Ground-state bootstrap of a ring of double wells with one diagonal

On the whole of ℝ⁴, with ħ = 1, H = ½(p_x² + p_y² + p_z² + p_w²) + V and
  V = −0.5(x² + y² + z² + w²) + 0.25(x⁴ + y⁴ + z⁴ + w⁴) + [(x − w)⁴ + (x − y)⁴ + (x − z)⁴ + (y − z)⁴ + (z − w)⁴].
Bound the ground energy E₀ on both sides.

Bounds, including derived ones, are rounded outwards (lower ones down, upper ones up). Widths, growth factors and percentages come from the printed numbers, and keep two significant digits.

Expanded, V = 3.25x⁴ − 4x³y − 4x³z − 4x³w + 6x²y² + 6x²z² + 6x²w² − 4xy³ − 4xz³ − 4xw³ + 2.25y⁴ − 4y³z + 6y²z² − 4yz³ + 3.25z⁴ − 4z³w + 6z²w² − 4zw³ + 2.25w⁴ − 0.5x² − 0.5y² − 0.5z² − 0.5w². The ground state is invariant under (x, y, z, w) → (−x, −y, −z, −w), (y, w) → (w, y) and (x, z) → (z, x). The partial derivatives of V are
  V_x = 13x³ − 12x²y − 12x²z − 12x²w + 12xy² + 12xz² + 12xw² − 4y³ − 4z³ − 4w³ − x
  V_y = −4x³ + 12x²y − 12xy² + 9y³ − 12y²z + 12yz² − 4z³ − y
  V_z = −4x³ + 12x²z − 12xz² − 4y³ + 12y²z − 12yz² + 13z³ − 12z²w + 12zw² − 4w³ − z
  V_w = −4x³ + 12x²w − 12xw² − 4z³ + 12z²w − 12zw² + 9w³ − w
Stationarity, ⟨[H, O]⟩ = 0, gives
  O = xp_x: ⟨p_x²⟩ = 13⟨x⁴⟩ − 12⟨x³y⟩ − 12⟨x³z⟩ − 12⟨x³w⟩ + 12⟨x²y²⟩ + 12⟨x²z²⟩ + 12⟨x²w²⟩ − 4⟨xy³⟩ − 4⟨xz³⟩ − 4⟨xw³⟩ − ⟨x²⟩
  O = yp_y: ⟨p_y²⟩ = −4⟨x³y⟩ + 12⟨x²y²⟩ − 12⟨xy³⟩ + 9⟨y⁴⟩ − 12⟨y³z⟩ + 12⟨y²z²⟩ − 4⟨yz³⟩ − ⟨y²⟩
  O = xp_y − yp_x: −4⟨x⁴⟩ − ⟨x³y⟩ + 12⟨x²yz⟩ + 12⟨x²yw⟩ − 3⟨xy³⟩ − 12⟨xy²z⟩ − 12⟨xyw²⟩ − 4⟨xz³⟩ + 4⟨y⁴⟩ + 4⟨yz³⟩ + 4⟨yw³⟩ = 0
  O = xp_w − wp_x: −4⟨x⁴⟩ − ⟨x³w⟩ + 12⟨x²yw⟩ + 12⟨x²zw⟩ − 12⟨xy²w⟩ − 4⟨xz³⟩ − 12⟨xzw²⟩ − 3⟨xw³⟩ + 4⟨y³w⟩ + 4⟨z³w⟩ + 4⟨w⁴⟩ = 0
  O = yp_z − zp_y: −4⟨x³y⟩ + 4⟨x³z⟩ + 12⟨xy²z⟩ − 12⟨xyz²⟩ − 4⟨y⁴⟩ + 3⟨y³z⟩ + ⟨yz³⟩ − 12⟨yz²w⟩ + 12⟨yzw²⟩ − 4⟨yw³⟩ + 4⟨z⁴⟩ = 0
  O = zp_w − wp_z: −4⟨x³z⟩ + 4⟨x³w⟩ + 12⟨xz²w⟩ − 12⟨xzw²⟩ + 4⟨y³w⟩ − 12⟨y²zw⟩ + 12⟨yz²w⟩ − 4⟨z⁴⟩ − ⟨z³w⟩ − 3⟨zw³⟩ + 4⟨w⁴⟩ = 0
So E₀ = ⟨ε⟩, with ε = 9.75x⁴ − 12x³y − 12x³z − 12x³w + 18x²y² + 18x²z² + 18x²w² − 12xy³ − 12xz³ − 12xw³ + 6.75y⁴ − 12y³z + 18y²z² − 12yz³ + 9.75z⁴ − 12z³w + 18z²w² − 12zw³ + 6.75w⁴ − x² − y² − z² − w².

Every state has ⟨O†O⟩ ≥ 0, and the ground state also has ⟨O†[H, O]⟩ ≥ 0, as O cannot lower its energy. For O = ∂_x + W, with a polynomial W, these are ⟨P⟩ ≥ 0 and ⟨N⟩ ≥ 0, where
  P = xV_x + W² − W_x, N = ½V_xx − 2WV_x + 0.5|∇W|², and likewise in the other variables.

From below:
  O = ∂_x + 2.3x − 0.7y − 0.7z − 0.7w: P₁ = 13x⁴ − 12x³y − 12x³z − 12x³w + 12x²y² + 12x²z² + 12x²w² − 4xy³ − 4xz³ − 4xw³ + 4.29x² − 3.22xy − 3.22xz − 3.22xw + 0.49y² + 0.98yz + 0.98yw + 0.49z² + 0.98zw + 0.49w² − 2.3
  O = ∂_y − 0.7x + 1.9y − 0.7z − 0.3w: P₂ = −4x³y + 12x²y² − 12xy³ + 9y⁴ − 12y³z + 12y²z² − 4yz³ + 0.49x² − 2.66xy + 0.98xz + 0.42xw + 2.61y² − 2.66yz − 1.14yw + 0.49z² + 0.42zw + 0.09w² − 1.9
  O = ∂_z − 0.7x − 0.7y + 2.3z − 0.7w: P₃ = −4x³z + 12x²z² − 12xz³ − 4y³z + 12y²z² − 12yz³ + 13z⁴ − 12z³w + 12z²w² − 4zw³ + 0.49x² + 0.98xy − 3.22xz + 0.98xw + 0.49y² − 3.22yz + 0.98yw + 4.29z² − 3.22zw + 0.49w² − 2.3
  O = ∂_w − 0.7x − 0.3y − 0.7z + 1.9w: P₄ = −4x³w + 12x²w² − 12xw³ − 4z³w + 12z²w² − 12zw³ + 9w⁴ + 0.49x² + 0.42xy + 0.98xz − 2.66xw + 0.09y² + 0.42yz − 1.14yw + 0.49z² − 2.66zw + 2.61w² − 1.9
  ε − 0.5P₁ − 0.5P₂ − 0.5P₃ − 0.5P₄ = 3.25x⁴ − 4x³y − 4x³z − 4x³w + 6x²y² + 6x²z² + 6x²w² − 4xy³ − 4xz³ − 4xw³ + 2.25y⁴ − 4y³z + 6y²z² − 4yz³ + 3.25z⁴ − 4z³w + 6z²w² − 4zw³ + 2.25w⁴ − 3.88x² + 2.24xy + 2.24xz + 2.24xw − 2.84y² + 2.24yz + 0.16yw − 3.88z² + 2.24zw − 2.84w² + 4.2
This is 2.23 plus a sum of squares, whose exact Gram matrix has size 11.
Hence E₀ ≥ 2.23.

From above:
  O = ∂_x + 4x − 0.3y − 0.2z − 0.3w: N₅ = −104x⁴ + 103.8x³y + 101.2x³z + 103.8x³w − 103.2x²y² − 12x²yz − 14.4x²yw − 100.8x²z² − 12x²zw − 103.2x²w² + 39.2xy³ + 4.8xy²z + 7.2xy²w + 7.2xyz² + 7.2xyw² + 36.8xz³ + 7.2xz²w + 4.8xzw² + 39.2xw³ − 2.4y⁴ − 1.6y³z − 2.4y³w − 2.4yz³ − 2.4yw³ − 1.6z⁴ − 2.4z³w − 1.6zw³ − 2.4w⁴ + 27.5x² − 12.6xy − 12.4xz − 12.6xw + 6y² + 6z² + 6w² + 7.61
  O = ∂_y − 0.3x + 3.5y − 0.3z − 0.2w: N₆ = −2.4x⁴ + 35.2x³y − 2.4x³z − 1.6x³w − 91.2x²y² + 7.2x²yz + 4.8x²yw + 89.4xy³ − 14.4xy²z − 4.8xy²w + 7.2xyz² − 2.4xz³ − 63y⁴ + 89.4y³z + 3.6y³w − 91.2y²z² − 4.8y²zw + 35.2yz³ + 4.8yz²w − 2.4z⁴ − 1.6z³w + 6x² − 12.6xy + 20.5y² − 12.6yz − 0.4yw + 6z² + 5.735
  O = ∂_z − 0.2x − 0.3y + 4z − 0.3w: N₇ = −1.6x⁴ − 2.4x³y + 36.8x³z − 2.4x³w + 7.2x²yz − 100.8x²z² + 7.2x²zw − 1.6xy³ + 4.8xy²z − 12xyz² + 101.2xz³ − 12xz²w + 4.8xzw² − 1.6xw³ − 2.4y⁴ + 39.2y³z − 2.4y³w − 103.2y²z² + 7.2y²zw + 103.8yz³ − 14.4yz²w + 7.2yzw² − 2.4yw³ − 104z⁴ + 103.8z³w − 103.2z²w² + 39.2zw³ − 2.4w⁴ + 6x² − 12.4xz + 6y² − 12.6yz + 27.5z² − 12.6zw + 6w² + 7.61
  O = ∂_w − 0.3x − 0.2y − 0.3z + 3.5w: N₈ = −2.4x⁴ − 1.6x³y − 2.4x³z + 35.2x³w + 4.8x²yw + 7.2x²zw − 91.2x²w² − 4.8xyw² − 2.4xz³ + 7.2xz²w − 14.4xzw² + 89.4xw³ − 1.6yz³ + 4.8yz²w − 4.8yzw² + 3.6yw³ − 2.4z⁴ + 35.2z³w − 91.2z²w² + 89.4zw³ − 63w⁴ + 6x² − 12.6xw − 0.4yw + 6z² − 12.6zw + 20.5w² + 5.735
  −ε − 0.12N₅ − 0.14N₆ − 0.12N₇ − 0.14N₈ = 3.594x⁴ − 4.872x³y − 3.888x³z − 4.872x³w + 7.152x²y² − 0.432x²yz + 0.384x²yw + 6.192x²z² − 0.432x²zw + 7.152x²w² − 5.028xy³ + 0.864xy²z − 0.192xy²w − 0.432xyz² − 0.192xyw² − 3.888xz³ − 0.432xz²w + 0.864xzw² − 5.028xw³ + 2.646y⁴ − 5.028y³z + 0.072y³w + 7.152y²z² − 0.192y²zw − 4.872yz³ + 0.384yz²w − 0.192yzw² + 0.072yw³ + 3.594z⁴ − 4.872z³w + 7.152z²w² − 5.028zw³ + 2.646w⁴ − 4.7x² + 3.276xy + 2.976xz + 3.276xw − 3.31y² + 3.276yz + 0.112yw − 4.7z² + 3.276zw − 3.31w² − 3.4322
This is −5.7 plus a sum of squares, whose exact Gram matrix has size 11.
Hence E₀ ≤ 5.7.

Give weight 1 to x, y, z and w and weight 2 to each momentum. Both conditions, for all O up to a total weight, and stationarity, for products of two such O, form a semidefinite program in the moments. Its least and greatest ⟨H⟩ bound E₀, and its duals are checked exactly. The width between the bounds is relative to the zero-point energy, E₀ − min V ≈ 4.47.

constraints | free moments | lower | upper | width | seconds
⟨V⟩ with position moments only | 19 | −1.0001 | none | — | 0.06
weight 2, without ⟨O†[H, O]⟩ ≥ 0 | 18 | 2.33 | none | — | 0.07
weight 2 (19 operators) | 18 | 2.33 | 4.84 | 0.56 | 0.1
weight 3 (55 operators) | 56 | 3.444 | 3.66 | 0.048 | 0.6
weight 4 (140 operators) | 138 | 3.46852 | 3.507 | 0.0086 | 6
weight 5 (316 operators) | 322 | 3.468993 | 3.46993 | 2.1×10⁻⁴ | 140

Trial states give E₀ ≤ 4.09 (Hartree product) and E₀ ≤ 3.469039 (15 oscillator states a variable). The bootstrap's upper bound passes the first at weight 3.

With constraints left out at weight 3, each bound's distance from the opposite end of the best interval, [3.468993, 3.469039], grows by the factor in brackets:

restriction | lower | upper
momenta appear in no product | 3.421 (×1.9) | 4.61 (×6.0)
no O above weight 2 mixes three variables | 3.442 (×1.1) | 3.66 (×1.0)
⟨O†O⟩ only without momenta | 0.51 (×120) | 4.65 (×6.2)
⟨O†[H, O]⟩ ≥ 0 only to weight 2, stationarity kept | 2.33 (×45) | 4.84 (×7.2)
⟨O†O⟩ only to weight 2 | 2.33 (×45) | 4.83 (×7.1)

The same constraints bound other means. The further columns are uncertified.

mean of | certified at weight 3 | a loose optimum at weight 2, without ⟨O†[H, O]⟩ ≥ 0 | Hartree product state
x² | [0.38, 0.65] | 0.76 | 0.67
y² | [0.40, 0.66] | 0.79 | 0.70
xy | [0.24, 0.51] | 0.59 | 0.53
yw | [0.21, 0.48] | 0.56 | 0.52
x⁴ | [0.42, 0.83] | 0.94 | 0.79
p_x² | [1.42, 1.55] | 1.15 | 1.73

The variance of x is at least 0.38, so the dipole sum rule makes its polarizability at least 4 × 0.38² ≥ 0.577. A Gaussian with variances 0.14, 0.17, 0.14 and 0.17, centred at (0.73, 0.73, 0.73, 0.73), gives E₀ ≤ 4.122, above the best upper bound by 15% of the zero-point energy. The harmonic approximation min V + ½Σω, with min V ≈ −1 and ω ≈ 1.41, 1.41, 1.41, 1.41, gives 1.82, which is provably too low.